Ground-state bootstrap of three planar rotors with antiferromagnetic coupling

The angles φⱼ have period 2π, and nⱼ = −i ∂/∂φⱼ has no cut-off. H = 2n₁² + n₂² + n₃² + V, with
  V = 6 cos(φ₁ − φ₂) + 6 cos(φ₂ − φ₃) + cos 3φ₁ + cos 3φ₂ + cos 3φ₃.
Bound the ground energy E₀ on both sides.

Bounds are rounded outwards (lower ones down, upper ones up). Gaps and growth factors come from the printed numbers.

The ground state is invariant under (φ₁, φ₂, φ₃) → (−φ₁, −φ₂, −φ₃). For an angle θ, write i[H, θ] = 2κm with [θ, m] = i, and V′ = i[m, V]. The stationarity of m sin tθ is the recursion 2κt⟨m cos tθ m⟩ = ⟨V′ sin tθ⟩ − ½κt³⟨cos tθ⟩. For instance, at t = 1:
  θ = 3φ₁: κ = 18, m = (1/3)n₁, V′ = −2 sin(φ₁ − φ₂) − sin 3φ₁
    ⟨m cos θ m⟩ = (−1 − 18⟨cos 3φ₁⟩ − 2⟨cos(2φ₁ + φ₂)⟩ + 2⟨cos(4φ₁ − φ₂)⟩ + ⟨cos 6φ₁⟩)/72
  θ = φ₁ − φ₂: κ = 3, m = (2n₁ − n₂)/3, V′ = −6 sin(φ₁ − φ₂) + 2 sin(φ₂ − φ₃) − 2 sin 3φ₁ + sin 3φ₂
    ⟨m cos θ m⟩ = (−6 − 2⟨cos(φ₁ − φ₃)⟩ − 3⟨cos(φ₁ − φ₂)⟩ − 2⟨cos(2φ₁ + φ₂)⟩ − ⟨cos(φ₁ + 2φ₂)⟩ + 6⟨cos(2φ₁ − 2φ₂)⟩ + 2⟨cos(φ₁ − 2φ₂ + φ₃)⟩ + 2⟨cos(4φ₁ − φ₂)⟩ + ⟨cos(φ₁ − 4φ₂)⟩)/12
  θ = 3φ₂: κ = 9, m = (1/3)n₂, V′ = 2 sin(φ₁ − φ₂) − 2 sin(φ₂ − φ₃) − sin 3φ₂
    ⟨m cos θ m⟩ = (−1 − 2⟨cos(φ₁ + 2φ₂)⟩ − 9⟨cos 3φ₂⟩ − 2⟨cos(2φ₂ + φ₃)⟩ + 2⟨cos(φ₁ − 4φ₂)⟩ + 2⟨cos(4φ₂ − φ₃)⟩ + ⟨cos 6φ₂⟩)/36

For a real periodic F, H is the local energy ε = (H exp F)/exp F plus a positive form in the operators ∂ⱼ − ∂ⱼF. Take
  F = −0.77 cos(φ₁ − φ₂) − 0.87 cos(φ₂ − φ₃) − 0.05 cos 3φ₁ − 0.07 cos 3φ₂ − 0.09 cos 3φ₃
  ∂₁F = 0.77 sin(φ₁ − φ₂) + 0.15 sin 3φ₁
  ∂₂F = −0.77 sin(φ₁ − φ₂) + 0.87 sin(φ₂ − φ₃) + 0.21 sin 3φ₂
  ∂₃F = −0.87 sin(φ₂ − φ₃) + 0.27 sin 3φ₃
  ε = −1.72725 − 0.6699 cos(φ₁ − φ₃) + 3.69 cos(φ₁ − φ₂) + 4.26 cos(φ₂ − φ₃) + 0.1 cos 3φ₁ − 0.231 cos(2φ₁ + φ₂) − 0.1617 cos(φ₁ + 2φ₂) + 0.37 cos 3φ₂ − 0.1827 cos(2φ₂ + φ₃) − 0.2349 cos(φ₂ + 2φ₃) + 0.19 cos 3φ₃ + 0.88935 cos(2φ₁ − 2φ₂) + 0.6699 cos(φ₁ − 2φ₂ + φ₃) + 0.7569 cos(2φ₂ − 2φ₃) + 0.231 cos(4φ₁ − φ₂) + 0.1617 cos(φ₁ − 4φ₂) + 0.1827 cos(4φ₂ − φ₃) + 0.2349 cos(φ₂ − 4φ₃) + 0.0225 cos 6φ₁ + 0.02205 cos 6φ₂ + 0.03645 cos 6φ₃
A sum of squares proves ε ≥ −8.4, so E₀ ≥ −8.4.

At level L, an operator O combines products of up to L of V's exponentials, and of up to L − 1 with one nⱼ. Every state has ⟨O†O⟩ ≥ 0, and the ground state is stationary and has ⟨O†[H, O]⟩ ≥ 0 too. The least and greatest ⟨H⟩ that they allow bound E₀, by exactly checked semidefinite duals. The gap is from the lower bound to the best trial energy, relative to the zero-point energy, E₀ − min V ≈ 5.96.

L | operators | lower, from ⟨O†O⟩ alone | lower | upper | gap | seconds
1 | 14 | −8.44 | −7.97 | none | 0.15 | 0.1
2 | 94 | −7.126 | −7.1137 | −2.06 | 0.0014 | 76

Trial states give E₀ ≤ −5.99 (a product state) and E₀ ≤ −7.1053 (all |nⱼ| ≤ 9). With constraints left out at level 2:

restriction | lower | distance from the best trial energy grows by
only multiples of one term's angle | −7.144 | ×4.6
no new operator uses φ₁ − φ₂ | −7.35 | ×29
no new operator uses 3φ₂ | −7.133 | ×3.3

The constraints bound other means too. The last two columns are uncertified.

mean of | certified at level 2, with ⟨H⟩ ≤ the trial energy | an optimum of ⟨O†O⟩ ≥ 0 at level 1 | product state
cos(φ₁ − φ₂) | [−0.754, −0.743] | −0.77 | −0.69
cos(φ₂ − φ₃) | [−0.7981, −0.7916] | −0.81 | −0.75

The harmonic approximation min V + ½Σω, with min V ≈ −13.068 and ω ≈ 2.25, 5.70, 7.87, gives −5.158, which is provably too high.